Cutting planes from counting electrons and coupling spins: 5 electrons in 6 orbitals of NiAl at 3.75 Å

NiAl, with its nuclei 3.75 Å apart along z. We keep 5 electrons in 6 localized ROHF/def2-TZVP orbitals of the doublet, and freeze the other 36. Filled in the mean field: 1 = s(Al), 2 = s(Ni). Half filled: 3 = py(Al). Empty: 4 = px(Al), 5 = pz(Al), 6 = dz²(Ni).

H = Σ h_pq E_pq + ½ Σ (pq|rs)(E_pq E_rs − δ_qr E_ps), where E_pq = a_p†a_q + b_p†b_q, and a and b annihilate up and down electrons. Our bounds are for this finite model, defined by these rounded integrals, with h_pq = h_qp, (pq|rs) = (qp|rs) = (rs|pq) and all others zero. All energies are in millihartree.
h11 = −1295, h22 = −1013, h33 = −1013, h44 = −1037, h55 = −1049, h66 = −1038, h12 = −40, h15 = 60, h16 = −1, h25 = 57, h26 = −16, h56 = 8
(11|11) = 348, (11|22) = 145, (11|33) = 296, (11|44) = 314, (11|55) = 311, (11|66) = 142, (22|22) = 298, (22|33) = 139, (22|44) = 139, (22|55) = 157, (22|66) = 384, (33|33) = 284, (33|44) = 264, (33|55) = 261, (33|66) = 136, (44|44) = 312, (44|55) = 274, (44|66) = 135, (55|55) = 305, (55|66) = 160, (66|66) = 960
(12|12) = 3, (13|13) = 62, (14|14) = 68, (15|15) = 67, (23|23) = 2, (24|24) = 1, (25|25) = 14, (26|26) = 10, (34|34) = 16, (35|35) = 16, (45|45) = 17, (56|56) = 1
(11|12) = 6, (11|15) = 1, (11|16) = −3, (11|25) = −33, (11|26) = 3, (11|56) = −1, (22|12) = 2, (22|15) = −31, (22|16) = 4, (22|25) = 23, (22|26) = 8, (22|56) = 3, (33|12) = 5, (33|15) = −2, (33|16) = −3, (33|25) = −26, (33|26) = 2, (44|12) = 5, (44|15) = −1, (44|16) = −3, (44|25) = −28, (44|26) = 2, (55|12) = 7, (55|15) = 1, (55|16) = −2, (55|25) = −31, (55|26) = 4, (55|56) = −1, (66|12) = −2, (66|15) = −32, (66|16) = 8, (66|25) = 44, (66|26) = 35, (66|56) = 19
(12|15) = −11, (12|25) = −4, (12|26) = 1, (13|23) = 2, (13|35) = −1, (13|36) = −1, (14|24) = 1, (14|45) = −1, (14|46) = −1, (15|16) = −1, (15|25) = 2, (15|26) = −2, (15|56) = −1, (16|25) = 1, (23|35) = −3, (24|45) = −3, (25|56) = 1, (26|56) = 3

How far can a lower bound on the energy E of the lowest doublet be raised by linear inequalities that can be derived by hand, with no new matrix conditions? The variational 2-RDM (two-electron reduced density matrix) lower bound, or bootstrap, is a semidefinite program. Its unknowns are the one- and two-body moments (expectation values), and it minimizes ⟨H⟩ under conditions that the true state meets. The moments that it finds, the minimizer, need not be those of any state. They can be taken real, and averaged over spin rotations and the changes of orbitals' signs that leave H unchanged. For an open shell, averaging over rotations makes the program smaller but the bound weaker. We start with the sum rules ⟨N⟩ = 5, ⟨E_pq N⟩ = 5⟨E_pq⟩ and ⟨S²⟩ = ¾, and with ⟨O†O⟩ ≥ 0 for every O that removes two electrons (the P condition), adds two (Q) or moves one (G). At each step we try several further conditions, and keep the cheapest that gains at least half as much as the best.

For orbital 1, say, n1 = E11, m1 = 2 − n1, q1 = n1 − 1, S1 is its spin, and z1, s1 and d1 project on zero, single and double occupation. A configuration lists the number of electrons in each orbital. The upper bound comes from a truncated configuration-interaction (CI) trial state, here CI in the configurations 221000, 021200, 021020, 201020, 211010 and 201002, at −3622.356. Its main configurations, with their weights rounded down, are 221000 96.1%, 021200 1.9%, 021020 1.8%, 201020 0.03%, 211010 0.02%, 201002 0.02%. We build several such states with the help of full CI, which is affordable here, and pick one with a small error. Full CI also guides the search, by showing how much is left to gain. Numbers are computed in floating point unless they are called proved. Proved bounds are rounded outwards. Unproved energies and gains can be off by 1 in their last digit, as we round them so that they add up. Working uses the printed numbers, an expectation value given without working uses the unrounded moments, and a 0 may be a small number rounded.

Step 1. P, Q and G give −3630.203, which leaves a gap of 7.847. We show a few of the moments, rounded, in units of 10⁻⁴. We mostly pick ones that differ a lot from the trial state's, or that a test below depends on.
moment | meaning | trial state | minimizer
q3 | excess electrons in py(Al) | 0 | −1146
s3 | py(Al) singly occupied | 10000 | 8830
z1 | s(Al) empty | 376 | 641
m2n6 | holes in s(Ni) times electrons in dz²(Ni) | 10 | 996
S1·S3 | spin correlation of s(Al) and py(Al) | 0 | 321
S1·S5 | spin correlation of s(Al) and pz(Al) | 0 | 84
E52 | an electron from s(Ni) to pz(Al) | −8 | −927
Against the trial state, the minimizer changes the terms of H that move no electrons by +13.00. Among the others, it saves most on moving an electron from s(Ni) to pz(Al) (−5.32), then a pair from s(Al) to px(Al) (−4.96), then a pair from s(Al) to py(Al) (−3.54).

To find the numbered tests, we scan thousands of simple inequalities at the minimizer, and pick a few that it breaks, favouring short ones with a large estimated gain.

(1) An odd number of electrons in py(Al) leaves a net spin. With Y = q3 and T = 2 S1 − S3, Y + 2Tz is odd, so its square is at least 1, and averaging over rotations gives 3Y² + 4T² ≥ 3.
⟨Y²⟩ = ⟨1 − s3⟩ = 10000 − 8830 = 1170
⟨T²⟩ = ⟨3 s1 + ¾ s3 − 4 S1·S3⟩ = 3(53) + ¾(8830) − 4(321) = 5497.5
⟨3Y² + 4T² − 3⟩ = 3(1170) + 4(5497.5) − 30000 = −4500, which is impossible. The trial state gives 0.

(2) While s(Al) holds one electron, the other orbitals have spin 0 or 1, to make ½ in all. Then S1·S = ½(S² + S1² − (S − S1)²) is ¾ or −¼. So S1·S ≤ ¾ s1.
⟨S1·S⟩ = ⟨¾ s1 + S1·S2 + S1·S3 + S1·S4 + S1·S5 + S1·S6⟩ = ¾(53) + (−20) + 321 + 52 + 84 + (−64) ≈ 413
⟨¾ s1 − S1·S⟩ = ¾(53) − 413 ≈ −373, which is impossible. The trial state gives 0.

(3) X = 2 n6 − m2 takes integer values, so X² ≥ X.
⟨X⟩ = ⟨2 n6 − m2⟩ = 2(839) − 739 = 939
⟨X²⟩ = ⟨m2 + 4 n6 + 2 z2 + 8 d6 − 4 m2n6⟩ = 739 + 4(839) + 2(313) + 8(3) − 4(996) = 761
⟨½X(X − 1)⟩ = ½(761) − ½(939) = −89, which is impossible. The trial state gives 15.5. Mixing in 89/104.5 ≈ 85% of the trial state would repair it, so alone it can close at most that much of the gap.

A triangle inequality says that the probabilities of an occupation pattern on three spin orbitals and of its opposite have a nonnegative sum.
A condition's cost is its number of Lagrange multipliers: one for an equation or inequality, and r(r + 1)/2 for each spin block with r rows, which makes 2034 for P, Q and G. Its gain is the rise in the bound when we add it and solve again.
condition | cost | gain
(1) alone | 1 | 0.963
(2) alone | 1 | 1.909
(3) alone | 1 | 0.096
(2) for every choice of orbitals | 6 | 2.014
(1) for every choice of orbitals | 30 | 1.773
(3) for every choice of orbitals | 30 | 0.096
all triangle inequalities | 440 | 2.588
We keep (2) alone, and the gap falls to 5.938.

Step 2.
moment | meaning | trial state | minimizer
n6 | electrons in dz²(Ni) | 5 | 1379
m2n5 | holes in s(Ni) times electrons in pz(Al) | 16 | 1786
n5n6 | electrons in pz(Al) times electrons in dz²(Ni) | 0 | 1334
S1·S6 | spin correlation of s(Al) and dz²(Ni) | 0 | −280
E52 | an electron from s(Ni) to pz(Al) | −8 | −1185

(4) X = n5 + n6 − m2, the electrons in s(Ni), pz(Al) and dz²(Ni) less 2, takes integer values, so X² ≥ X.
⟨X⟩ = ⟨n5 + n6 − m2⟩ = 1255 + 1379 − 1126 = 1508
⟨X²⟩ = ⟨m2 + n5 + n6 + 2 z2 + 2 d5 + 2 d6 − 2 m2n5 − 2 m2n6 + 2 n5n6⟩ = 1126 + 1255 + 1379 + 2(424) + 2(402) + 2(3) − 2(1786) − 2(1559) + 2(1334) = 1396
⟨½X(X − 1)⟩ = ½(1396) − ½(1508) = −56, which is impossible. The trial state gives 181. So alone it can close at most 56/237 ≈ 24% of the gap.

(5) An orbital that is empty or doubly occupied acts as a spin ½ (Anderson's pseudospin), which adding a pair flips. W = ¼[(n5 − 1)(n6 − 1) + (E56² + E65²)] is a product of the pseudospins of pz(Al) and dz²(Ni). It is ¼ or −¾ if neither is singly occupied, and otherwise 0. So W ≤ ¼(1 − s6).
⟨¼(1 − s6) − W⟩ = ⟨¼ n5 + ½ d6 − ¼ n5n6 − ½ E65²⟩ = ¼(1255) + ½(3) − ¼(1334) − ½(41) ≈ −39, which is impossible. The trial state gives 91. So alone it can close at most 39/130 ≈ 30% of the gap.

(6) W = 2 S1·S6 + S1·S2 vanishes unless s(Al) has an unpaired electron. If only orbital 6 has one too, W ≥ −3/2, and if only 2 has, W ≥ −¾. If both have, W is ¾ in the quartet and −¾ ± ½√3 in the doublets. So, rounding down, W ≥ −(13/8) s1.
⟨(13/8) s1 + 2 S1·S6 + S1·S2⟩ = (13/8)(127) + 2(−280) + (−69) ≈ −423, which is impossible. The trial state gives 0.

condition | cost | gain
(4) alone | 1 | 0.025
(5) alone | 1 | 0.012
(6) alone | 1 | 1.453
(4) for every choice of orbitals | 20 | 0.032
(5) for every choice of orbitals | 30 | 0.012
(1) for every choice of orbitals | 30 | 0.302
(6) for every choice of orbitals | 120 | 1.484
all triangle inequalities | 440 | 1.737
The last addition has cut the gain of (1) for every choice of orbitals from 1.773 to 0.302. We keep (6) alone, and the gap falls to 4.485.

Step 3.
moment | meaning | trial state | minimizer
q3 | excess electrons in py(Al) | 0 | −726
s3 | py(Al) singly occupied | 10000 | 9268
m2n6 | holes in s(Ni) times electrons in dz²(Ni) | 10 | 832
S4·S5 | spin correlation of px(Al) and pz(Al) | 0 | 91
E52 | an electron from s(Ni) to pz(Al) | −8 | −788

(7) Let F be the part of H on s(Ni) and dz²(Ni), with the mean field of electrons outside (2 in orbital 1, 1 in orbital 3), which makes h22 = −588, h66 = −618 and h26 = −8.
Diagonalizing it for each number of electrons and spin that can occur there, and rounding down to eighths, shows that F is at least: (0, 0) 0, (1, ½) −620, (2, 0) −878.25, (2, 1) −832, (3, ½) −740, (4, 0) 362.
With X = n2 + n6 − 2 and T = S2 + S6, it follows that F ≥ L = −878.25 − 60 X + 181 X² + 23 T². This is a subsystem constraint.
As plain numbers, the minimizer has ⟨F⟩ = −874.89, ⟨X⟩ = 0.0086, ⟨X²⟩ = 0.0145 and ⟨T²⟩ = 0.0734, so ⟨F − L⟩ = −874.89 + 878.25 + 60(0.0086) − 181(0.0145) − 23(0.0734) ≈ −0.44, which is impossible. The trial state gives 0.11. So alone it can close at most 0.44/0.55 ≈ 80% of the gap.

(8) The spin of pz(Al) can couple to px(Al) only while that holds one electron, and S4·S5 is −¾ in a singlet and ¼ in a triplet. So S4·S5 ≤ ¼ s4.
⟨¼ s4 − S4·S5⟩ = ¼(100) − 91 = −66, which is impossible. The trial state gives 0.

(9) An odd number of electrons in s(Ni) leaves a net spin. With Y = m2 − 2 n6 + 1 and T = 2 S1 + S2, Y + 2Tz is odd, so 3Y² + 4T² ≥ 3.
⟨Y²⟩ = ⟨1 + 3 m2 + 2 z2 + 8 d6 − 4 m2n6⟩ = 10000 + 3(607) + 2(251) + 8(3) − 4(832) = 9019
⟨T²⟩ = ⟨3 s1 + ¾ s2 + 4 S1·S2⟩ = 3(15) + ¾(104) + 4(−13) = 71
⟨3Y² + 4T² − 3⟩ = 3(9019) + 4(71) − 30000 = −2659, which is impossible. The trial state gives 114.

condition | cost | gain
(7) alone | 1 | 0.044
(8) alone | 1 | 0.085
(9) alone | 1 | 0.453
(8) for every choice of orbitals | 30 | 0.181
(1) for every choice of orbitals | 30 | 0.002
(9) for every choice of orbitals | 120 | 0.453
all triangle inequalities | 440 | 0.642
We keep (9) alone, and the gap falls to 4.032.

Step 4.
moment | meaning | trial state | minimizer
q3 | excess electrons in py(Al) | 0 | −490
s3 | py(Al) singly occupied | 10000 | 9508
z1 | s(Al) empty | 376 | 468
S1·S3 | spin correlation of s(Al) and py(Al) | 0 | 53
E52 | an electron from s(Ni) to pz(Al) | −8 | −730
Against the trial state, the minimizer changes the terms of H that move no electrons by +8.66. Among the others, it saves most on moving an electron from s(Ni) to pz(Al) (−3.64), then a pair from s(Al) to px(Al) (−2.73), then a pair from s(Ni) to pz(Al) (−2.25).

(10) The spin of py(Al) can couple to s(Al) only while that holds one electron. So S1·S3 ≤ ¼ s1.
⟨¼ s1 − S1·S3⟩ = ¼(36) − 53 = −44, which is impossible. The trial state gives 0.

(11) An odd number of electrons in s(Al) and px(Al) leaves a net spin. With Y = m1 − 2 q3 − n4 − 1 and T = S1 − S4, Y + 2Tz is odd, so 3Y² + 4T² ≥ 3.
⟨Y²⟩ = ⟨5 − m1 + 4 q3 + 3 n4 + 2 z1 − 4 s3 + 2 d4 − 4 m1q3 − 2 m1n4 + 4 q3n4⟩ = 50000 − 973 + 4(−490) + 3(617) + 2(468) − 4(9508) + 2(276) − 4(−168) − 2(1059) + 4(−380) = 9408
⟨T²⟩ = ⟨¾ s1 + ¾ s4 − 2 S1·S4⟩ = ¾(36) + ¾(66) − 2(−4) = 84.5
⟨3Y² + 4T² − 3⟩ = 3(9408) + 4(84.5) − 30000 = −1438, which is impossible. The trial state gives 0.

condition | cost | gain
(10) alone | 1 | 0.032
(11) alone | 1 | 0.113
(10) for every choice of orbitals | 30 | 0.175
(8) for every choice of orbitals | 30 | 0.175
(11) for every choice of orbitals | 60 | 0.113
all triangle inequalities | 440 | 0.189
We keep (11) alone, and the gap falls to 3.919.

Step 5.
moment | meaning | trial state | minimizer
q3 | excess electrons in py(Al) | 0 | −477
s3 | py(Al) singly occupied | 10000 | 9520
m1n5 | holes in s(Al) times electrons in pz(Al) | 724 | 1162
S3·S4 | spin correlation of py(Al) and px(Al) | 0 | 87
E52 | an electron from s(Ni) to pz(Al) | −8 | −698

(12) While px(Al) holds one electron, the other orbitals have spin 0 or 1, to make ½ in all. Then S4·S = ½(S² + S4² − (S − S4)²) is ¾ or −¼. So S4·S ≤ ¾ s4.
⟨S4·S⟩ = ⟨¾ s4 + S1·S4 + S2·S4 + S3·S4 + S4·S5 + S4·S6⟩ = ¾(93) + (−9) + (−31) + 87 + 81 + 0 ≈ 198
⟨¾ s4 − S4·S⟩ = ¾(93) − 198 ≈ −128, which is impossible. The trial state gives 0.

(13) The spin of py(Al) can couple to px(Al) only while that holds one electron. So S3·S4 ≤ ¼ s4.
⟨¼ s4 − S3·S4⟩ = ¼(93) − 87 ≈ −64, which is impossible. The trial state gives 0.

(14) An odd number of electrons in s(Al), px(Al) and pz(Al) leaves a net spin. With Y = m1 − n4 − n5 + 1 and T = S1 − S4 + S5, Y + 2Tz is odd, so 3Y² + 4T² ≥ 3.
⟨Y²⟩ = ⟨1 + 3 m1 − n4 − n5 + 2 z1 + 2 d4 + 2 d5 − 2 m1n4 − 2 m1n5 + 2 n4n5⟩ = 10000 + 3(957) − 643 − 883 + 2(464) + 2(275) + 2(309) − 2(1180) − 2(1162) + 2(328) = 9413
⟨T²⟩ = ⟨¾ s1 + ¾ s4 + ¾ s5 − 2 S1·S4 + 2 S1·S5 − 2 S4·S5⟩ = ¾(30) + ¾(93) + ¾(265) − 2(−9) + 2(−6) − 2(81) = 135
⟨3Y² + 4T² − 3⟩ = 3(9413) + 4(135) − 30000 = −1221, which is impossible. The trial state gives 0.

condition | cost | gain
(12) alone | 1 | 0.028
(13) alone | 1 | 0.025
(14) alone | 1 | 0.107
(12) for every choice of orbitals | 6 | 0.036
(13) for every choice of orbitals | 30 | 0.121
(10) for every choice of orbitals | 30 | 0.121
(14) for every choice of orbitals | 60 | 0.143
all triangle inequalities | 440 | 0.186
We keep (14) alone, and the gap falls to 3.812.

Erdahl's T1 condition is ⟨O†O + OO†⟩ ≥ 0 for any sum O of products of three annihilators. The three-body terms cancel. T2 is like T1, but for products of a creator followed by two annihilators. T2′ extends T2 by letting each of its two squares add its own single annihilators, on any of the same orbitals, to O.
These five additions cost 5, and close 51% of the gap. Leaving out each addition in turn would lose 3.182, 1.127, 0.381, 0.108 and 0.107. For comparison, P, Q and G would leave 3.158 with all of T1 at a cost of 2695, or 0.474 with all of T2′ at a cost of 30201. On top of all of T2′, our inequalities would still gain 0.061, so it doesn't imply them all.

For the member of the multiplet with Sz = S, which S₊ annihilates, instead of the average over rotations, P, Q and G alone would cost 5772 and leave an energy gap of 3.360.

For the conditions that we kept, the Lagrange multipliers write H as a constant plus terms with nonnegative expectation values (a sum-of-squares certificate, too long to print). Rounding them and the trial state, checking in exact arithmetic and rounding the result outwards proves −3626.168 ≤ E ≤ −3622.355.
Evaluating the certificate in the trial state shows where the remaining gap is, rounded so as to add up: 1.072 in P, 1.038 in Q, 1.670 in G and 0.032 in (9). The other conditions have under 0.001 each. Full CI gives −3622.543, so 0.187 of the gap is the trial state's own error.